Charge transfer with six strictly correlated electrons on 7 sites of a face-centred cubic lattice

A finite lattice model has six electrons, at most two per site. With coordinates in units of 1/√2, the sites are A (2,1,0), B (1,2,0), C (1,0,2), D (0,0,3), E (2,0,3), F (1,1,3), G (0,1,4). The Coulomb pair energy 100/r is rounded to w = 100, 71, 58, 50, 45, 38, 33, 32 at squared distances r² = 1, 2, 3, 4, 5, 7, 9, 10. A pair on one site has w = 300. For 0 ≤ x ≤ 1 the mean occupations are ρ = A 0.4 + x, B 0.3 + x, C 2 − x, D 0.9, E 0.9, F 1 − x, G 0.5. A plan is a mixture of configurations (lists of occupied sites) with these means, and V(x) is the least mean repulsion of any plan.

The pair energies are
    A   B   C   D   E   F   G
A 300 100  58  38  45  45  32
B     300  50  38  38  45  33
C         300 100 100 100  58
D             300  71 100 100
E                 300 100  58
F                     300 100
G                         300

Lower bounds. For a potential u on the sites, let c be the least of repulsion minus summed u over the 357 configurations. Averaging over a plan gives V(x) ≥ c + Σ u_i ρ_i(x), a line of slope u_A + u_B − u_C − u_F. Each u below is optimal at the stated x, and a configuration that attains c is in brackets.
1. At x = 0, u = (23, 0, 463, 256, 221, 292, 153) has c = 1415 − 1718 = −303 (ACCDEF) and Σuρ = 1733 − 732x, so V ≥ 1430 − 732x.
2. At x = 1, u = (260, 245, 282, 72, 44, 80, 0) has c = 1345 − 1329 = 16 (AABCCG) and Σuρ = 925.9 + 143x, so V ≥ 941.9 + 143x.
3. Lines 1 and 2 cross at x ≈ 0.56, where u = (22, 0, 357, 138, 103, 139, 30) has c = 1246 − 977 = 269 (ABCCDE) and Σuρ = 1093.7 − 474x, so V ≥ 1362.7 − 474x.
4. Lines 1 and 3 cross at x ≈ 0.26, where u = (22, 0, 386, 179, 144, 215, 77) has c = 1028 − 946 = 82 (ABCDEF) and Σuρ = 1325 − 579x, so V ≥ 1407 − 579x.
5. Lines 2 and 3 cross at x ≈ 0.68, where u = (260, 46, 327, 108, 73, 109, 0) has c = 1179 − 1074 = 105 (AABCDE) and Σuρ = 1043.7 − 130x, so V ≥ 1148.7 − 130x.
6. Lines 1 and 4 cross at x ≈ 0.15, where u = (23, 0, 387, 180, 145, 216, 77) has c = 1028 − 951 = 77 (ABCDEF) and Σuρ = 1330.2 − 580x, so V ≥ 1407.2 − 580x.
7. Lines 3 and 4 cross at x ≈ 0.42, where u = (22, 0, 379, 138, 125, 174, 43) has c = 1282 − 1092 = 190 (ABCCDF) and Σuρ = 1199 − 531x, so V ≥ 1389 − 531x.
8. Lines 3 and 5 cross at x ≈ 0.62, where u = (214, 0, 357, 138, 103, 139, 30) has c = 1133 − 1056 = 77 (AACDEG) and Σuρ = 1170.5 − 282x, so V ≥ 1247.5 − 282x.
9. Lines 2 and 5 cross at x ≈ 0.76, where u = (260, 245, 327, 108, 73, 109, 0) has c = 1179 − 1273 = −94 (AABCDE) and Σuρ = 1103.4 + 69x, so V ≥ 1009.4 + 69x.
10. Lines 4 and 7 cross at x ≈ 0.38, where u = (22, 0, 386, 167, 132, 203, 65) has c = 1282 − 1164 = 118 (ABCCDF) and Σuρ = 1285.4 − 567x, so V ≥ 1403.4 − 567x.
11. Lines 3 and 7 cross at x ≈ 0.46, where u = (22, 0, 357, 138, 103, 152, 43) has c = 1282 − 1026 = 256 (ABCCDF) and Σuρ = 1113.2 − 487x, so V ≥ 1369.2 − 487x.
12. Lines 2 and 9 cross at x ≈ 0.91, where u = (260, 245, 291, 72, 53, 89, 0) has c = 1345 − 1347 = −2 (AABCCG) and Σuρ = 961 + 125x, so V ≥ 959 + 125x.

Upper bounds. At both ends, and wherever the highest line changes, a plan attains it:
x = 0: 0.3 BCCDEF + 0.3 CCDEFG + 0.2 ACCDEF + 0.1 ACCDFG + 0.1 ACCEFG costs 0.3·1392 + 0.3·1545 + 0.2·1415 + 0.1·1347 + 0.1·1312 = 1430.
Lines 1 and 6, x = 22.8/152 = 0.15: 0.45 BCCDEF + 0.15 ACCDEG + 0.15 ACDEFG + 0.1 ACCDFG + 0.1 ACCEFG + 0.05 ACCDEF costs 0.45·1392 + 0.15·1276 + 0.15·1105 + 0.1·1347 + 0.1·1312 + 0.05·1415 = 1320.2.
Lines 6 and 4, x = 0.2: 0.4 BCCDEF + 0.2 ACCDEG + 0.1 ABCDEF + 0.1 ACCDFG + 0.1 ACCEFG + 0.1 ACDEFG costs 0.4·1392 + 0.2·1276 + 0.1·1028 + 0.1·1347 + 0.1·1312 + 0.1·1105 = 1291.2.
Lines 4 and 10, x = 3.6/12 = 0.3: 0.3 ABCDEF + 0.2 ACCDEG + 0.2 BCCDEF + 0.1 ACCDFG + 0.1 ACCEFG + 0.1 BCCDEG costs 0.3·1028 + 0.2·1276 + 0.2·1392 + 0.1·1347 + 0.1·1312 + 0.1·1254 = 1233.3.
Lines 10 and 7, x = 14.4/36 = 0.4: 0.4 ABCDEF + 0.2 ACCDEG + 0.2 BCCDEG + 0.1 ABCCDF + 0.1 ACCEFG costs 0.4·1028 + 0.2·1276 + 0.2·1254 + 0.1·1282 + 0.1·1312 = 1176.6.
Lines 7 and 11, x = 19.8/44 = 0.45: 0.45 ABCDEF + 0.25 ACCDEG + 0.15 BCCDEG + 0.05 ABCCDF + 0.05 ABCCEG + 0.05 ABCCFG costs 0.45·1028 + 0.25·1276 + 0.15·1254 + 0.05·1282 + 0.05·1138 + 0.05·1187 = 1150.05.
Lines 11 and 3, x = 6.5/13 = 0.5: 0.5 ABCDEF + 0.2 ACCDEG + 0.1 ABCCDG + 0.1 ABCCEG + 0.1 BCCDEG costs 0.5·1028 + 0.2·1276 + 0.1·1173 + 0.1·1138 + 0.1·1254 = 1125.7.
Lines 3 and 8, x = 115.2/192 = 0.6: 0.4 ABCDEF + 0.2 ABCDEG + 0.1 ABCCDE + 0.1 ABCCDG + 0.1 ABCCEG + 0.1 ACCDEG costs 0.4·1028 + 0.2·919 + 0.1·1246 + 0.1·1173 + 0.1·1138 + 0.1·1276 = 1078.3.
Lines 8 and 5, x = 98.8/152 = 0.65: 0.35 ABCDEF + 0.25 ABCDEG + 0.15 ABCCDE + 0.1 ABCCDG + 0.1 ABCCEG + 0.05 AACDEG costs 0.35·1028 + 0.25·919 + 0.15·1246 + 0.1·1173 + 0.1·1138 + 0.05·1133 = 1064.2.
Lines 5 and 9, x = 139.3/199 = 0.7: 0.4 ABCDEG + 0.2 ABCCDE + 0.2 ABCDEF + 0.1 AABCDF + 0.1 ABCCEG costs 0.4·919 + 0.2·1246 + 0.2·1028 + 0.1·1215 + 0.1·1138 = 1057.7.
Lines 9 and 12, x = 50.4/56 = 0.9: 0.4 ABCDEG + 0.2 AABCDE + 0.2 ABBCDE + 0.1 AABCDF + 0.1 ABCCEG costs 0.4·919 + 0.2·1179 + 0.2·1164 + 0.1·1215 + 0.1·1138 = 1071.5.
Lines 12 and 2, x = 17.1/18 = 0.95: 0.4 ABCDEG + 0.25 ABBCDE + 0.2 AABCDE + 0.05 AABCCG + 0.05 AABCDF + 0.05 AABCEG costs 0.4·919 + 0.25·1164 + 0.2·1179 + 0.05·1345 + 0.05·1215 + 0.05·1107 = 1077.75.
x = 1: 0.3 ABBCDE + 0.3 ABCDEG + 0.2 AABCDE + 0.1 AABCDG + 0.1 AABCEG costs 0.3·1164 + 0.3·919 + 0.2·1179 + 0.1·1135 + 0.1·1107 = 1084.9.
Mixing neighbouring plans attains it in between, so V is exact throughout. Its greatest sag below its end-to-end chord is 144.64, and relative to that the largest gap was 53% with 2 lines, 14% with 3 or 4, 7.9% with 5 to 8, 0.62% with 9 and 0.47% with 10 or 11.

At a kink two potentials are optimal, so their difference stops a combination of counts n from fluctuating:
x | slope | in every optimal plan
0.15 | −732 → −580 | n(AB) = 1
0.2 | −580 → −579 | n(BG) = 1
0.3 | −579 → −567 | n(ABC) = 3
0.4 | −567 → −531 | 29n(AB) + 22n(CE) + 7n(G) = 102, and also n(ABG) = 2
0.45 | −531 → −487 | n(CEF) = 3
0.5 | −487 → −474 | n(FG) = 1
0.6 | −474 → −282 | n(A) = 1
0.65 | −282 → −130 | n(AB) = 2
0.7 | −130 → 69 | n(B) = 1
0.9 | 69 → 125 | 9n(CD) + 5n(EF) = 23
0.95 | 125 → 143 | n(CEF) = 2
For any bias b between −130 and 69, V(x) − bx is least at x = 0.7.